Two-electron density-matrix bounds for chlorine dioxide (ClO₂), (13e, 9o)

The model geometry is C2v, with these bond lengths in Å: each Cl–O 1.50. Angle: O1–Cl–O2 118°. H is the Coulomb Hamiltonian of 13 electrons in the 9 natural orbitals of a ²B₁ CASSCF/def2-SVP solution, with 10 inner orbitals (6 a₁, 1 b₁, 3 b₂) kept full. This finite model is defined by its integrals in double precision, and its lower bounds say nothing about the continuum.

Orbitals (C2v labels; main atomic weights):
1 (b₁): π(Cl–O); Cl 3p 69%, O 2p 30%
2 (a₁): in-plane π(Cl–O); O 2p 59%, Cl 3p 27%
3 (b₂): σ(Cl–O); O 2p 68%, Cl 3p 30%
4 (a₁): in-plane π*(Cl–O); O 2p 72%, Cl 3p 22%
5 (a₂): nonbonding π; O 2p 98%
6 (b₂): nonbonding; O 2p 90%
7 (b₁): π*(Cl–O); O 2p 70%, Cl 3p 30%
8 (a₁): σ*(Cl–O); O 2p 47%, Cl 3p 30%
9 (b₂): σ*(Cl–O); Cl 3p 51%, O 2p 35%

The determinant Φ with occupations |222222100⟩ and unpaired spins up lies at −608.6461 hartree. E is H's lowest doublet eigenvalue, in millihartree (mEh) from there, and −E will be called the correlation energy. How closely does each positivity condition bound E, and what does it forbid?

Energy bounds are rounded outwards (lower ones down, upper ones up). The gaps and percentages that follow come from the printed numbers, and are rounded down where marked ≥.

⟨H⟩ is linear in the one- and two-electron density matrices (the moments), so its minimum under conditions that every state obeys is a lower bound, here certified in interval arithmetic. The minimizing moments are called the optimum. With annihilators a, occupations n = a†a and their total N, ⟨B†B⟩ ≥ 0 for any linear combination B of monomials aa (D), a†a† (Q) or a†a (G). For aaa (T1) or a†aa (T2), the three-electron terms cancel in ⟨B†B + BB†⟩ ≥ 0. With S_z = S = 1/2, the sum rules are ⟨X(N↑ − 7)⟩ = ⟨X(N↓ − 6)⟩ = ⟨XS₊⟩ = 0 for X = 1 or a†a. They fix 21 ↑↑, 42 ↑↓ and 15 ↓↓ electron pairs, and 1, 6 and 3 hole pairs. The 1,271 distinct moments fill blocks of these sizes.
operators | A₁ | A₂ | B₁ | B₂
D, Q, ΔS_z = 0 | 23 | 18 | 18 | 22
D, Q, ΔS_z = ±1 | 7 | 9 | 9 | 11
G, ΔS_z = 0 | 46 | 36 | 36 | 44
G, ΔS_z = ±1 | 23 | 18 | 18 | 22
T1, ΔS_z = ±1/2 | 81 | 83 | 79 | 81
T1, ΔS_z = ±3/2 | 19 | 25 | 21 | 19
T2, ΔS_z = ±1/2 | 270 | 258 | 255 | 270
T2, ΔS_z = ±3/2 | 81 | 83 | 79 | 81

H couples Φ by V = 196 mEh to a function with occupations |222211210⟩ that lies Δ = 834 above it, so those two alone reach about Δ/2 − √(V² + Δ²/4) = −44. Full CI (473 ²B₁ functions) gives a state Ψ with the leading weights |222222100⟩ 0.908, |222211210⟩ 0.028, |222112201⟩ 0.015, |222121111⟩ 0.0094, |222220120⟩ 0.0075, |222022102⟩ 0.0037 and occupations 1.991, 1.984, 1.984, 1.959, 1.950, 1.939, 1.057, 0.080, 0.056. Ψ proves E ≤ −133.270 and is numerically exact, so a lower bound's gap to that is its own slack. Among cheaper upper bounds, CISD (75 functions) gives −117.7, CISDT (245 functions) gives −129.2 and CISDTQ (422 functions) gives −132.76, with excitations counted by orbital occupations.

In the ladder, Pauli caps each spin orbital at one electron. An eigenvalue is the least value of a condition's mean square over B with coefficients of norm 1, and the last column has those below −10⁻⁵ of the next two conditions, at each optimum.
conditions | E ≥ | gap | gap over −E | seconds | eigenvalues
D | −16614 | 16480.73 | 12366% | 0.8 | Q −5.5, G −36
D+Pauli | −13376 | 13242.73 | 9937% | 0.6 | Q −1.0, G −10
DQ | −730 | 596.73 | 448% | 0.7 | G −1.3, T1 −0.41
DG | −175.6 | 42.33 | 32% | 0.9 | Q −0.068, T1 −0.032
DQG | −142.40 | 9.13 | 6.9% | 1.1 | T1 −0.0043, T2 −0.0074
DQG+T1 | −141.44 | 8.17 | 6.1% | 2.3 | T2 −0.0057
DQG+T2 | −134.248 | 0.978 | 0.73% | 18 | –
DQG+T1+T2 | −134.248 | 0.978 | 0.73% | 30 | –

D alone lets orbital 6 [nonbonding] hold 4.56 electrons, and Pauli closes 20% of the D gap.

The D+Pauli optimum violates Q, for example on orbital 5 [nonbonding π]. For B = a†₅↑a†₅↓, B†B = (1−n₅↑)(1−n₅↓) = 1 − n₅↑ − n₅↓ + n₅↑n₅↓ has the rounded mean 0.000 in Ψ, but −0.965 in that optimum. In all, Q closes 95% of the D+Pauli gap. Imposing this inequality alone gains next to nothing.

The DQ optimum violates G, for example on orbitals 4 [in-plane π*(Cl–O)], 5 [nonbonding π], 6 [nonbonding], 7 [π*(Cl–O)] and 8, 9 [σ*(Cl–O)]. Take B₁ = a†₉↓a₄↓, B₂ = a†₉↑a₄↑, B₃ = a†₅↓a₇↓ and B₄ = a†₆↓a₈↓.
rounded mean of | Ψ | DQ
B₁†B₁ = n₄↓(1−n₉↓) = n₄↓ − n₄↓n₉↓ | 0.971 | 0.696
B₂†B₂ = n₄↑(1−n₉↑) = n₄↑ − n₄↑n₉↑ | 0.969 | 0.688
B₃†B₃ = (1−n₅↓)n₇↓ = n₇↓ − n₅↓n₇↓ | 0.048 | 0.264
B₄†B₄ = (1−n₆↓)n₈↓ = n₈↓ − n₆↓n₈↓ | 0.027 | 0.240
B₁†B₂ = a†₄↓a₉↓a†₉↑a₄↑ = −a†₄↓a†₉↑a₉↓a₄↑ | 0.013 | 0.019
B₁†B₃ = a†₄↓a₉↓a†₅↓a₇↓ = −a†₄↓a†₅↓a₉↓a₇↓ | 0.080 | 0.363
B₁†B₄ = a†₄↓a₉↓a†₆↓a₈↓ = −a†₄↓a†₆↓a₉↓a₈↓ | 0.045 | 0.360
B₂†B₃ = a†₄↑a₉↑a†₅↓a₇↓ = −a†₄↑a†₅↓a₉↑a₇↓ | 0.092 | 0.372
B₂†B₄ = a†₄↑a₉↑a†₆↓a₈↓ = −a†₄↑a†₆↓a₉↑a₈↓ | 0.055 | 0.348
B₃†B₄ = a†₇↓a₅↓a†₆↓a₈↓ = −a†₆↓a†₇↓a₈↓a₅↓ | 0.020 | 0.008
For B = B₁ + B₂ − B₃ − B₄, the last column gives ⟨B†B⟩ = 0.696 + 0.688 + 0.264 + 0.240 + 2×0.019 − 2×0.363 − 2×0.360 − 2×0.372 − 2×0.348 + 2×0.008 = −0.944, against 1.537 in Ψ. In all, G closes 98% of the DQ gap. Imposing this 4×4 block alone gives E ≥ −713, or 2.9% of the gain from G. All of G on these 6 orbitals gives E ≥ −349, or 65% of that gain.

The DG optimum violates Q, for example on orbitals 5 [nonbonding π] and 7 [π*(Cl–O)]. For B = a†₅↓a†₇↑, B†B = (1−n₅↓)(1−n₇↑) = 1 − n₅↓ − n₇↑ + n₅↓n₇↑ has the rounded mean 0.000 in Ψ, but −0.020 in that optimum. In all, Q closes 78% of the DG gap. Imposing this inequality alone gives E ≥ −175.2, or 1.2% of the gain from Q. All of Q on these 2 orbitals gives E ≥ −174.4, or 3.6% of that gain.

The DQG optimum violates T1, for example on orbitals 1 [π(Cl–O)], 2 [in-plane π(Cl–O)], 3 [σ(Cl–O)], 4 [in-plane π*(Cl–O)], 7 [π*(Cl–O)] and 9 [σ*(Cl–O)]. Take B₁ = a₄↓a₃↓a₁↓, B₂ = a₉↓a₇↓a₂↓ and B₃ = a₉↓a₇↓a₄↓, with {B₁†, B₂} = 0 (braces are anticommutators).
rounded mean of | Ψ | DQG
{B₁†, B₁} = n₁↓n₃↓n₄↓ + (1−n₁↓)(1−n₃↓)(1−n₄↓) = 1 − n₁↓ − n₃↓ − n₄↓ + n₁↓n₃↓ + n₁↓n₄↓ + n₃↓n₄↓ | 0.9668 | 0.9617
{B₂†, B₂} = n₂↓n₇↓n₉↓ + (1−n₂↓)(1−n₇↓)(1−n₉↓) | 0.0150 | 0.0148
{B₃†, B₃} = n₄↓n₇↓n₉↓ + (1−n₄↓)(1−n₇↓)(1−n₉↓) | 0.0040 | 0.0024
{B₁†, B₃} = [n₄↓ + (1−n₄↓)]a†₁↓a†₃↓a₉↓a₇↓ = a†₁↓a†₃↓a₉↓a₇↓ | 0.0374 | 0.0434
{B₂†, B₃} = [n₇↓n₉↓ − (1−n₇↓)(1−n₉↓)]a†₂↓a₄↓ = −(1 − n₇↓ − n₉↓)a†₂↓a₄↓ | 0.0032 | 0.0055
For B = B₁ + 5B₂ − 15B₃, the last column gives ⟨B†B + BB†⟩ = 0.9617 + 25×0.0148 + 225×0.0024 − 30×0.0434 − 150×0.0055 = −0.2553, against 0.6398 in Ψ. In all, T1 closes 11% of the DQG gap. Imposing this 3×3 block alone gains next to nothing. All of T1 on these 6 orbitals gives E ≥ −142.36, or 4.2% of the gain from T1.

The DQG optimum violates T2, for example on orbitals 4 [in-plane π*(Cl–O)], 6 [nonbonding] and 8, 9 [σ*(Cl–O)]. Take B₁ = a†₆↓a₈↑a₄↑ and B₂ = a†₈↓a₉↑a₈↑.
rounded mean of | Ψ | DQG
{B₁†, B₁} = n₄↑(1−n₆↓)n₈↑ + (1−n₄↑)n₆↓(1−n₈↑) = n₆↓ − n₄↑n₆↓ + n₄↑n₈↑ − n₆↓n₈↑ | 0.0227 | 0.0275
{B₂†, B₂} = n₈↑(1−n₈↓)n₉↑ + (1−n₈↑)n₈↓(1−n₉↑) | 0.0197 | 0.0122
{B₁†, B₂} = −[n₈↑ + (1−n₈↑)]a†₄↑a†₈↓a₉↑a₆↓ = −a†₄↑a†₈↓a₉↑a₆↓ | −0.0174 | −0.0196
In the last column the cross term's size exceeds the Cauchy–Schwarz limit √(0.0275×0.0122) = 0.0183. For B = 2B₁ + 3B₂, ⟨B†B + BB†⟩ = 4×0.0275 + 9×0.0122 − 12×0.0196 = −0.0154, against 0.0593 in Ψ. In all, T2 closes 89% of the DQG gap. Imposing this 2×2 block alone gains next to nothing. All of T2 on these 4 orbitals gives E ≥ −142.32, or 1.0% of the gain from T2.

The DQG+T1 optimum violates T2, for example on orbitals 2 [in-plane π(Cl–O)], 3 [σ(Cl–O)], 6 [nonbonding] and 8, 9 [σ*(Cl–O)]. Take B₁ = a†₆↓a₉↑a₆↑, B₂ = a†₈↓a₉↑a₈↑ and B₃ = a†₂↓a₈↑a₃↑, with {B₁†, B₃} = 0.
rounded mean of | Ψ | DQG+T1
{B₁†, B₁} = n₆↑(1−n₆↓)n₉↑ + (1−n₆↑)n₆↓(1−n₉↑) = n₆↓ − n₆↑n₆↓ + n₆↑n₉↑ − n₆↓n₉↑ | 0.0238 | 0.0280
{B₂†, B₂} = n₈↑(1−n₈↓)n₉↑ + (1−n₈↑)n₈↓(1−n₉↑) | 0.0197 | 0.0143
{B₃†, B₃} = (1−n₂↓)n₃↑n₈↑ + n₂↓(1−n₃↑)(1−n₈↑) | 0.0101 | 0.0125
{B₁†, B₂} = [n₉↑ + (1−n₉↑)]a†₆↑a†₈↓a₈↑a₆↓ = a†₆↑a†₈↓a₈↑a₆↓ | −0.0189 | −0.0194
{B₂†, B₃} = −[n₈↑ + (1−n₈↑)]a†₂↓a†₉↑a₈↓a₃↑ = −a†₂↓a†₉↑a₈↓a₃↑ | 0.0050 | 0.0050
For B = 2B₁ + 3B₂ − B₃, the last column gives ⟨B†B + BB†⟩ = 4×0.0280 + 9×0.0143 + 0.0125 − 12×0.0194 − 6×0.0050 = −0.0096, against 0.0258 in Ψ. In all, T2 closes 88% of the DQG+T1 gap. Imposing this 3×3 block alone gains next to nothing. All of T2 on these 5 orbitals gives E ≥ −141.26, or 2.5% of the gain from T2.

The optima's moments, here and above, are uncertified. In this selection, n with no arrow counts both spins, and S is an orbital's spin.
rounded mean of | Ψ | DQG+T1+T2 | DQG+T1 | DQG | DQ
n₁ | 1.991 | 1.990 | 1.989 | 1.989 | 1.958
n₂ | 1.984 | 1.984 | 1.980 | 1.979 | 1.838
n₃ | 1.984 | 1.983 | 1.979 | 1.978 | 1.862
n₄ | 1.959 | 1.957 | 1.952 | 1.951 | 1.529
n₅ | 1.950 | 1.949 | 1.945 | 1.944 | 1.735
n₆ | 1.939 | 1.938 | 1.931 | 1.931 | 1.517
n₇ | 1.057 | 1.058 | 1.071 | 1.073 | 1.312
n₈ | 0.080 | 0.081 | 0.090 | 0.090 | 0.635
n₉ | 0.056 | 0.058 | 0.064 | 0.064 | 0.614
a†₈↑a†₈↓a₆↓a₆↑ | −0.087 | −0.088 | −0.098 | −0.098 | −0.341
a†₉↑a†₉↓a₄↓a₄↑ | −0.063 | −0.064 | −0.074 | −0.075 | −0.322
a†₈↑a†₈↓a₂↓a₂↑ | −0.053 | −0.054 | −0.069 | −0.071 | 0.020
S₆·S₈ | −0.028 | −0.028 | −0.029 | −0.029 | −0.039
S₄·S₉ | −0.019 | −0.019 | −0.020 | −0.020 | −0.030

So −134.248 ≤ E ≤ −133.270. CISD provably holds at least 117.7/142.40 ≥ 82.6% of the correlation energy by DQG, and 117.7/134.248 ≥ 87.6% by DQG+T1+T2.